The electric field gradient at B1 in boratabenzene from energy bounds alone

Boratabenzene, C₅H₆B⁻, is the planar ring BH–CH–CH–CH–CH–CH, numbered 1 to 6 in that order. The ring atoms lie on a circle in the yz plane, with z pointing from its centre to B1 and numbers increasing from +z towards +y, and outside bonds are radial. Its bonds, and their symmetric copies, are B1–C2 = 1.52, C2–C3 = 1.40, C3–C4 = 1.41, B–H = 1.19 and C–H = 1.09 Å. Ĥ is the Coulomb Hamiltonian of 6 π electrons (36 more are frozen) in 6 orbitals: π₁² π₂² π₃² of Hartree–Fock (RHF) in cc-pVDZ, and the 3 virtual π combinations closest to the STO-3G space. Its rounded integrals define a finite-basis problem, not the continuum one. Energies are in mEh, with totals counted from E(RHF) = −217.524 Eh. The Fock levels are π₁ −270 (28% on C4), π₂ −132 (26% each on C3 and C5), π₃ −67 (32% on C4), π₄ 456 (26% each on C2 and C6), π₅ 481 (41% on B1) and π₆ 682 (29% on B1). Percentages are uncertified weights of orbitals on atoms and, below, of vectors in excitations i → a of the RHF determinant (only the largest are listed).

ψ is the lowest of 95 ¹A₁ states (in C₂v), and A is the electric field gradient at B1, Σq(3x² − r²)/r⁵ over all other charges q, about that nucleus (in a.u.). Operators are projected on these states. Enclose ⟨A⟩ in ψ from the concavity of the lowest energy of Ĥ + λA, using a sharp floor under the second level and these trial states, found anew at each λ in fixed orbitals: configuration interaction truncated by excitation rank. Bounds are rounded outwards. Widths are taken from the printed bounds; other table entries, intermediate steps and diagnostics use unrounded values.

As exceptions, the worked example's bounds on ⟨A⟩, its δ, each λ* and ratios quoted in the text come from the printed numbers. The Ritz bound U is rounded up, and Temple's L down.

Shell by shell, RHF gives 0.48395 (nuclei and frozen electrons) − 2×0.00898 (π₁) + 2×0.00978 (π₂) − 2×0.09334 (π₃) ≈ 0.2989. A's spectrum lies between A₋ = −1.33 and A₊ = 0.57. With ψ as a trial state, the lowest ¹A₁ level of Ĥ + λ(A − 0.3) obeys E₀(λ) ≤ E₀(0) + λ(⟨A⟩ − 0.3). So ⟨A⟩ is enclosed by a Ritz bound U ≥ E₀(0) and Temple's L = E − σ²/(β − E) ≤ E₀(±λ), where E and σ are a trial state's mean energy and spread. β is the second level (at λ = 0, 71% π₃ → π₅) rounded down, and is proved by an untimed Cholesky factorization after lifting the lowest state. λ is in mEh per a.u.

CISDT (64 functions) has U = −51.55. At λ = 100, L = −60.051 − 55.724²/(258 + 60.051) ≈ −69.82, so ⟨A⟩ ≥ 0.3 + (−69.82 + 51.55)/100 ≈ 0.11. At λ = −200, L = −58.749 − 44.210²/(283 + 58.749) ≈ −64.47, so ⟨A⟩ ≤ 0.3 + (−51.55 + 64.47)/200 ≈ 0.37.
λ | E | σ | β | L | ⟨A⟩
−1000 | −196.13 | 42.1 | 137 | −201.46 | ≤ 0.45
−500 | −99.86 | 38.5 | 240 | −104.22 | ≤ 0.41
−200 | −58.75 | 44.2 | 283 | −64.47 | ≤ 0.37
−100 | −52.01 | 47.9 | 286 | −58.79 | ≤ 0.38
−50 | −50.84 | 49.9 | 284 | −58.29 | ≤ 0.44
0 | −51.56 | 52.0 | 278 | −59.77 | –
20 | −52.45 | 52.8 | 275 | −60.98 | ≥ −0.18
50 | −54.50 | 54.0 | 269 | −63.52 | ≥ 0.06
100 | −60.05 | 55.7 | 258 | −69.82 | ≥ 0.11
200 | −80.40 | 57.4 | 228 | −91.07 | ≥ 0.10
500 | −232.84 | 45.1 | −33 | −243.02 | ≥ −0.09

Summed over excited states, the uncertified curvature −E₀″(0) is χ = 2×0.258²/332 (71% π₃ → π₅) + 2×0.212²/395 (23% π₂ → π₄) + 2×0.224²/516 (45% π₁ → π₅) + 2×0.0928²/681 (40% π₁ → π₆) + … ≈ 0.000897. If the uncertainty δ = U − L(0) = 8.22 and χ stayed constant, ±λ would give a width of 2δ/λ + χλ, which is least, 0.24, at λ* = √(16.44/0.000897) ≈ 140. Of the actual 0.26, rounding aside, about 49% comes from curvature, 40% from the errors of L and the rest from the error of U. Upper bounds E cannot replace L: doing so at λ = ±5 would claim [0.2624, 0.2669], and miss the true 0.2609.

For each trial space, trying round λ in a range set by λ*, the excitation gap and A's spread, and with the width in units of 0.0380, the distance from RHF's 0.2989 to the uncertified true 0.2609:
trial | dimension | ms each | δ | λ* | best λ tried | lower | upper | width
RHF | 1 | <0.1 | 150 | 580 | 200, −500 | −0.9 | A₊ | 39
CISD | 31 | 0.1 | 10 | 150 | 100, −200 | 0.07 | 0.39 | 8.4
CISDT | 64 | 0.1 | 8.2 | 140 | 100, −200 | 0.11 | 0.37 | 6.8
CISDTQ | 89 | 0.2 | 0.11 | 16 | ±20 | 0.245 | 0.275 | 0.79
CISDTQ5 | 94 | 0.2 | 0.092 | 14 | 10, −20 | 0.246 | 0.274 | 0.74

From CISDT to CISDTQ5, δ shrinks 89-fold and the width 9.3-fold. The RHF value, 0.2989, is first excluded by CISDTQ, and CISDTQ5 proves that correlation in this space lowers ⟨A⟩ by 0.024 to 0.053 a.u. ⟨A⟩ is positive, as CISD is the first to prove. Of the uncertified shift, −0.0380, changes of occupation (chiefly π₁ −0.030, π₂ −0.060, π₃ −0.052, π₄ +0.066 and π₅ +0.051) supply −0.0252. The other −0.0128 is off-diagonal, A_pq times the density matrix, with its largest terms from π₃–π₅ (2×0.208×(−0.0353) ≈ −0.015), π₅–π₆ (2×0.403×0.00650 ≈ 0.0052) and π₃–π₆ (2×0.195×(−0.00740) ≈ −0.0029).